Onsager's lower bound for Lv¹⁹⁺

The livermorium ion Lv¹⁹⁺ has 97 electrons and a fixed nucleus, with H = Σᵢ(−½∇ᵢ² − 116/rᵢ) + W (continuum, nonrelativistic, atomic units), where W sums 1/rᵢⱼ over 4656 pairs. Bound its lowest energy E by replacing W with a one-electron potential.

Bounds are rounded outwards (lower ones down, upper ones up). Gaps and percentages come from the printed numbers.

The Hartree–Fock determinant [Xe] 4f¹⁴ 5d¹⁰ 5f¹⁴ 6s² 6p³ ⁴S° gives E ≤ −44375. Its repulsion, 15021, is a spherical Hartree energy of 15637 less X = 616 for exchange and self-interaction. Dropping W leaves hydrogenic shells with 2, 8, 18, 32 and 37 electrons, so E ≥ −116²(2/2 + 8/8 + 18/18 + 32/32 + 37/50) ≥ −63782.

Smear each electron into a unit cloud ∝ exp(−|x − xᵢ|²/s²). By Newton's theorem two clouds repel by at most 1/rᵢⱼ, and the 97 clouds minus any screening charge σ have positive Coulomb energy, a square that we drop. If σ is a sum of Gaussians with charges q and radii a,

W ≥ Σᵢu(rᵢ) − D,  u(r) = Σq erf(r/√(a² + s²))/r − 1/(√(2π)s),  D = ΣΣqq′/√(π(a² + a′²)).

The electrons are now independent, so E is at least the sum of the 97 lowest levels of −½∇² − 116/r + u, less D. One Gaussian, with q = 76.1, a = 0.17 and s = 0.044, makes u = 76.1 erf(r/√0.030836)/r − 1/(0.044√(2π)) and D = 76.1²/(0.17√(2π)) ≤ 13590.35. Sturm counts bound the levels from below, per electron: 1s² −6249.25, 2s² −1217.94, 2p⁶ −1213.51, 3s² −338.66, 3p⁶ −330.71, 3d¹⁰ −313.79, 4s² −118.98, 4p⁶ −112.37, 4d¹⁰ −98.03, 4f¹⁴ −72.94, 5s² −66.01, 5p⁶ −63.08, 5d¹⁰ −57.17, 5f¹⁴ −48.22, 6s² −44.29, 6p³ −42.79, so E ≥ −32902.79 − 13590.35 ≥ −46494.

Mean radii run from 0.013 to 1.0, so let each electron take, at each r, the allowed s that makes u largest. Each row refits the parameters (the first four rows start from the later ones), and its gap is measured from −44375.

Gaussians in σ | total charge | allowed widths | E ≥ | gap | gap/X | seconds
1 | 76.1 | 0.044 | −46494 | 2119 | 3.44 | 0.4
4 | 96.6 | 0.035 | −45645 | 1270 | 2.06 | 0.4
5 | 97 | 0.021, 0.073 | −45205 | 830 | 1.35 | 0.5
5 | 96.7 | 0.016, 0.04, 0.11 | −45089 | 714 | 1.16 | 0.6
1 | 74.5 | all | −46125 | 1750 | 2.84 | 0.3
2 | 90.1 | all | −45129 | 754 | 1.22 | 0.4
3 | 95.4 | all | −44993 | 618 | 1.00 | 0.9
4 | 96.1 | all | −44976 | 601 | 0.976 | 1
5 | 96.4 | all | −44974 | 599 | 0.972 | 2

Of the first row's gap, more Gaussians alone remove 40%, free widths alone 17%, and both 72%.

With the single width 0.035, (q, a) = (5.1, 0.041), (13.6, 0.076), (34.4, 0.18), (43.5, 0.51) gives D ≤ 14913.33 and, per electron, the lower bounds 1s² −6146.54, 2s² −1151.25, 2p⁶ −1137.38, 3s² −326.28, 3p⁶ −314.31, 3d¹⁰ −287.35, 4s² −109.34, 4p⁶ −102.75, 4d¹⁰ −88.96, 4f¹⁴ −68.30, 5s² −44.83, 5p⁶ −41.80, 5d¹⁰ −35.87, 5f¹⁴ −27.95, 6s² −26.39, 6p³ −25.21, so E ≥ −30731.63 − 14913.33 ≥ −45645.

The last row's (q, a) = (1.5, 0.012), (5.3, 0.033), (14.4, 0.081), (33.2, 0.19), (42, 0.51) gives D ≤ 15447.60 (the unrounded sum of self-energies near 74.8, 340, 1021, 2314, 1380 and cross terms near 255, 298, 295, 139, 985, 1030, 491, 2612, 1322, 2891). At a few radii, with one term for each Gaussian and the smeared electron's self-energy last, adding the terms as rounded:

r | best s | u(r) | screened charge 116 − ru
0.01 | 0.0094 | 97 + 169 + 198 + 197 + 93 − 42 = 712 | 108.9
0.03 | 0.015 | 49 + 134 + 189 + 195 + 93 − 27 = 633 | 97.0
0.1 | 0.033 | 15.0 + 52.9 + 128.8 + 178.2 + 91.6 − 12.1 = 454.4 | 70.6
0.3 | 0.080 | 5.0 + 17.7 + 48.0 + 106.3 + 82.4 − 5.0 = 254.4 | 39.7
1 | 0.31 | 1.50 + 5.30 + 14.40 + 33.20 + 41.25 − 1.29 = 94.36 | 21.6
3 | 1.2 | 0.50 + 1.77 + 4.80 + 11.06 + 13.98 − 0.33 = 31.78 | 20.7

Its lowest levels, beside those of the bare nucleus:

subshell | electrons | −116²/2n² | level ≥ | running sum
1s | 2 | −6728 | −6029.16 | −12058.32
2s | 2 | −1682 | −1115.98 | −14290.28
2p | 6 | −1682 | −1090.68 | −20834.36
3s | 2 | −748 | −317.81 | −21469.98
3p | 6 | −748 | −304.24 | −23295.42
3d | 10 | −748 | −278.19 | −26077.32
4s | 2 | −421 | −103.15 | −26283.62
4p | 6 | −421 | −96.26 | −26861.18
4d | 10 | −421 | −83.07 | −27691.88
4f | 14 | −421 | −64.36 | −28592.92
5s | 2 | −269 | −37.36 | −28667.64
5p | 6 | −269 | −34.20 | −28872.84
5d | 10 | −269 | −28.33 | −29156.14
5f | 14 | −269 | −20.55 | −29443.84
6s | 2 | −187 | −17.23 | −29478.30
6p | 3 | −187 | −15.92 | −29526.06

So E ≥ −29526.06 − 15447.60 ≥ −44974, and the gap of 599 is 1.3% of the upper bound's size and 4.0% of the repulsion. Deleting each Gaussian in turn, without refitting, costs 77, 435, 1503, 3293 and 1630.

Evaluating each step in the determinant splits the gap (uncertified):

source | first row | last row
smearing | 811 | 260
square: clouds about their mean | 492 | 333
square: that mean minus σ | 722 | 2
the rest: orbital relaxation, mesh and rounding | 94 | 4

The hole energy, u minus the potential of σ, stands in for exchange. Per electron:

orbital | ⟨r⟩ | s there | exchange | hole energy | ratio
1s | 0.013 | 0.010 | −41.1 | −62.5 | 1.5
2s | 0.054 | 0.022 | −17.6 | −30.3 | 1.7
2p | 0.045 | 0.019 | −17.5 | −33.6 | 1.9
3s | 0.13 | 0.040 | −9.40 | −16.9 | 1.8
3p | 0.12 | 0.037 | −9.28 | −17.8 | 1.9
3d | 0.11 | 0.035 | −9.17 | −18.9 | 2.1
4s | 0.27 | 0.072 | −5.20 | −9.55 | 1.8
4p | 0.27 | 0.072 | −5.04 | −9.77 | 1.9
4d | 0.26 | 0.070 | −4.80 | −9.96 | 2.1
4f | 0.24 | 0.065 | −4.47 | −10.2 | 2.3
5s | 0.52 | 0.14 | −2.81 | −5.14 | 1.8
5p | 0.53 | 0.14 | −2.65 | −5.09 | 1.9
5d | 0.55 | 0.15 | −2.35 | −4.89 | 2.1
5f | 0.60 | 0.16 | −1.85 | −4.46 | 2.4
6s | 0.98 | 0.30 | −0.957 | −2.43 | 2.5
6p | 1.0 | 0.31 | −0.950 | −2.32 | 2.4

Summed over the determinant's electrons, hole energies overshoot exchange by 43, 122, 163, 169, 81 and 7.1 in shells n = 1, 2, 3, 4, 5 and 6. The gap is 40 times the 6p orbital's binding energy, 15.1, far too coarse for ionization energies.